Six strictly correlated electrons in a row of four model atoms

On a continuous line, the density ρ is a sum of normalized peaks, with weights 2 for exp(−3|x|), 1 for exp(−|x − 3|), 1 for exp(−|x − 8|) and 2 for exp(−2|x − 11|). Pairs at distance d repel with w = 1/d − 1/√(d² + 16). V is the least mean repulsion of any plan, a joint distribution of the six positions with density ρ.

Bounds on the repulsion are rounded outwards (lower ones down, upper ones up). Gaps come from the printed numbers.

Let N(x) be the mean number to the left of x. For falling, convex w, Seidl's plan is optimal (Colombo, De Pascale and Di Marino): draw t uniformly from (0, 1), and put the electrons where N(x) = t, t + 1, t + 2, t + 3, t + 4 and t + 5. It keeps the count in every interval as steady as whole numbers allow. Here the electrons' territories meet at x = −0.01, 0.92, 5.50, 9.77 and 11.01.

To bound its energy, cut t into K equal slices. Since w is convex, a pair's mean repulsion in a slice is at least w at its mean distance (Jensen), and at most the chord of w there, drawn across all distances that the positions' ranges allow (w at the least, if they are unbounded). For K = 5, with the chords from unrounded positions:
t | ranges of the positions | mean positions | repulsion ≥ | ≤
0 to 0.2 | −∞ to −0.56, −0.01 to 0.06, 0.92 to 2.09, 5.50 to 7.12, 9.77 to 10.31, 11.01 to 11.13 | −0.94, 0.03, 1.49, 6.45, 10.07, 11.07 | 2.46 | 3.80
0.2 to 0.4 | −0.56 to −0.32, 0.06 to 0.15, 2.09 to 2.77, 7.12 to 7.78, 10.31 to 10.59, 11.13 to 11.27 | −0.427, 0.107, 2.466, 7.487, 10.459, 11.195 | 3.43 | 3.78
0.4 to 0.6 | −0.32 to −0.18, 0.15 to 0.28, 2.77 to 3.21, 7.78 to 8.22, 10.59 to 10.77, 11.27 to 11.48 | −0.2467, 0.2129, 2.9928, 8.0018, 10.6840, 11.3678 | 3.80 | 4.13
0.6 to 0.8 | −0.18 to −0.08, 0.28 to 0.48, 3.21 to 3.88, 8.22 to 8.86, 10.77 to 10.91, 11.48 to 11.83 | −0.13, 0.37, 3.51, 8.51, 10.84, 11.63 | 3.43 | 3.78
0.8 to 1 | −0.08 to −0.01, 0.48 to 0.92, 3.88 to 5.50, 8.86 to 9.77, 10.91 to 11.01, 11.83 to ∞ | −0.04, 0.66, 4.55, 9.32, 10.96, 12.36 | 2.42 | 3.37

Averaging over the slices, with the last upper bound standing for V in gap/V:
K | V ≥ | V ≤ | gap/V | time
1 | 2.82 | no bound | – | 0.02 s
2 | 2.90 | 7.18 | 135% | 0.02 s
5 | 3.108 | 3.772 | 21% | 0.05 s
20 | 3.172 | 3.228 | 1.8% | 0.2 s
100 | 3.1792 | 3.1836 | 0.14% | 1 s
500 | 3.17995 | 3.18037 | 0.013% | 6 s

The dual certificate is the Kantorovich potential u, whose slope at x is the leftward force from the other electrons when one is at x. With u(−∞) = 0, uncertified and from unrounded positions:
x | ρ | N(x) | the others | u′ | u
−1 | 0.16 | 0.059 | 0.0, 1.2, 6.2, 10.0, 11.0 | 1.15 | 1.07
0 | 3.0 | 1.025 | −1.3, 1.0, 5.8, 9.9, 11.0 | 0.39 | 3.94
1 | 0.22 | 2.018 | −1.5, 0.0, 5.7, 9.8, 11.0 | −1.09 | 1.27
2 | 0.19 | 2.183 | −0.6, 0.1, 7.0, 10.3, 11.1 | −0.34 | 0.65
3 | 0.50 | 2.503 | −0.2, 0.2, 8.0, 10.7, 11.4 | −0.15 | 0.42
4 | 0.19 | 2.825 | −0.1, 0.5, 9.0, 10.9, 11.9 | −0.06 | 0.32
5 | 0.093 | 2.957 | 0.0, 0.8, 9.6, 11.0, 12.6 | −0.01 | 0.29
6 | 0.093 | 3.043 | −1.1, 0.0, 1.1, 9.9, 11.0 | 0.02 | 0.29
7 | 0.19 | 3.175 | −0.6, 0.1, 2.0, 10.3, 11.1 | 0.07 | 0.34
8 | 0.51 | 3.499 | −0.2, 0.2, 3.0, 10.7, 11.4 | 0.15 | 0.45
9 | 0.22 | 3.833 | −0.1, 0.5, 4.0, 10.9, 11.9 | 0.31 | 0.66
10 | 0.34 | 4.067 | −1.0, 0.0, 1.3, 6.2, 11.0 | 0.84 | 1.18
11 | 2.0 | 4.975 | 0.0, 0.8, 5.2, 9.7, 12.9 | −0.31 | 2.60
12 | 0.28 | 5.855 | −0.1, 0.6, 4.2, 9.1, 10.9 | −0.97 | 0.97
13 | 0.040 | 5.978 | 0.0, 0.8, 5.2, 9.7, 11.0 | −0.30 | 0.41

Moving the peaks, with their shapes fixed (K = 200):
centres | V ≥ | V ≤
0, 1.5, 4, 5.5 | 5.0697 | 5.0711
0, 2.25, 6, 8.25 | 3.8015 | 3.8031
0, 4.5, 12, 16.5 | 2.6455 | 2.6469
0, 6, 16, 22 | 2.4565 | 2.4578